The mean square radius and kinetic energy of a valence electron in Hellmann's pseudopotential, for l = 1

One particle moves in the 3D continuum with H = −½∇² + V, where V = −1/r + 2 exp(−4r)/r. Its lowest state with angular momentum l = 1 is ψ, with energy E₀. Enclose the mean square radius ⟨r²⟩ and the kinetic energy ⟨T⟩, using trial functions that are r exp(−κr) times a polynomial of n terms. Bounds are rounded outwards. Widths are taken from the printed bounds; other table entries, intermediate steps and diagnostics use unrounded values.

The bound τ is rounded up, except where it multiplies another number. The table's energies E and the margin after “within” are rounded up too.

The core term is positive, so V ≥ −1/r, and the second l = 1 level is at least that Coulomb problem's, β = −1/18.

Take the radial trial function φ = g = r exp(−r/2). Averages over the density g²r² are [rᵏ exp(−μr)] = (1/24)(k + 4)!/(1 + μ)^(k + 5). Hφ = hg, with h = −1/8 + 2 exp(−4r)/r. So E = [h] = −1/8 + 1/1250 = −621/5000 = −0.1242, and [h²] = 1/64 − 1/5000 + 1/2187 ≈ 0.0158822, which before rounding leaves the variance σ² ≈ 0.00045661. By Temple and Eckart, φ's angle to ψ has tan θ ≤ τ = σ/(β − E) = 0.021368/0.068644 ≈ 0.3113.

A small angle alone does not bound an unbounded A. But expanding ⟨ψ|A|φ⟩ about either state shows that their means differ by at most τ(Δ + Δ_ψ), where Δ and Δ_ψ are the standard deviations of A in φ and ψ. For A = r², φ has ⟨A⟩ = 30 and ⟨A²⟩ = 1680, so Δ = 27.93. The gap limits ψ's spread: Aψ's excited part has the energy ½⟨A′²⟩, so Δ_ψ² ≤ ⟨A′²⟩/(2(β − E)) = 29.14⟨r²⟩. The unknown X = ⟨r²⟩ then obeys X ≤ 38.69 + 1.680√X, so X ≤ 50.66. From below, A ≥ 0 is enough (Weinhold): ⟨A⟩ ≥ ⟨ψ|A|φ⟩²/30.00 ≥ (30.00 − 0.3113×27.93)²/(30.00(1 + τ²)) ≈ 13.79.

Take A = T. For l = 1, the kinetic energy T obeys T/2 − 1/r ≥ −1/4, so T ≤ 2(H + 1/4). The error δ = φ − ψ cos θ has ‖δ‖² ≤ τ²/(1 + τ²) = 0.088342 and, by Temple, ⟨δ|H − E₀|δ⟩ = E − E₀ ≤ σ²/(β − E) = 0.006652. So ⟨δ|T|δ⟩ ≤ 2(0.00665 + 0.0883×0.1258) ≈ 0.0356. In φ, ⟨A⟩ = 1/8 = 0.125, and since √⟨A⟩ is a norm, cos θ √⟨A⟩ in ψ is within 0.189 of 0.3536. That gives [0.027, 0.323].

Each row takes the round κ with the least τ, in a range set by a numerical estimate of ⟨r⟩, with round coefficients up to n = 2 and Ritz vectors beyond, all evaluated in exact rationals. The times leave out the search:
n | κ | ms | E | σ | τ | ⟨r²⟩ in φ | in ψ | ⟨T⟩ in φ | in ψ
1 | 1/2 | 0.3 | −0.124200 | 0.0214 | 0.312 | 30.00 | [13.7, 50.7] | 0.1250 | [0.027, 0.323]
2 | 3/5 | 1 | −0.124111 | 0.0150 | 0.220 | 29.10 | [18.0, 42.5] | 0.1229 | [0.046, 0.247]
3 | no smaller τ found | – | – | – | – | – | – | – | –
4 | 4/5 | 2 | −0.124176 | 0.00787 | 0.115 | 29.52 | [23.5, 36.3] | 0.1234 | [0.078, 0.181]
6 | 4/5 | 5 | −0.124265 | 0.00667 | 0.0971 | 30.46 | [24.9, 36.4] | 0.1220 | [0.083, 0.170]
8 | 1 | 7 | −0.124265 | 0.00110 | 0.0160 | 30.42 | [29.5, 31.4] | 0.1221 | [0.115, 0.130]
12 | 1 | 17 | −0.124267 | 0.000170 | 0.00249 | 30.46 | [30.32, 30.61] | 0.1220 | [0.1209, 0.1232]

The last intervals are 0.95% and 1.9% of their middles wide. Finite differences (uncertified) give ⟨r²⟩ = 30.46 and ⟨T⟩ = 0.1220, and the rest of the spectrum from −0.0553, so β keeps 99.6% of the gap. The worked φ's true tan θ is 0.011, against 0.32. For ⟨r²⟩, the true Δ_ψ is 28.2, against the last row's bound of 29.9.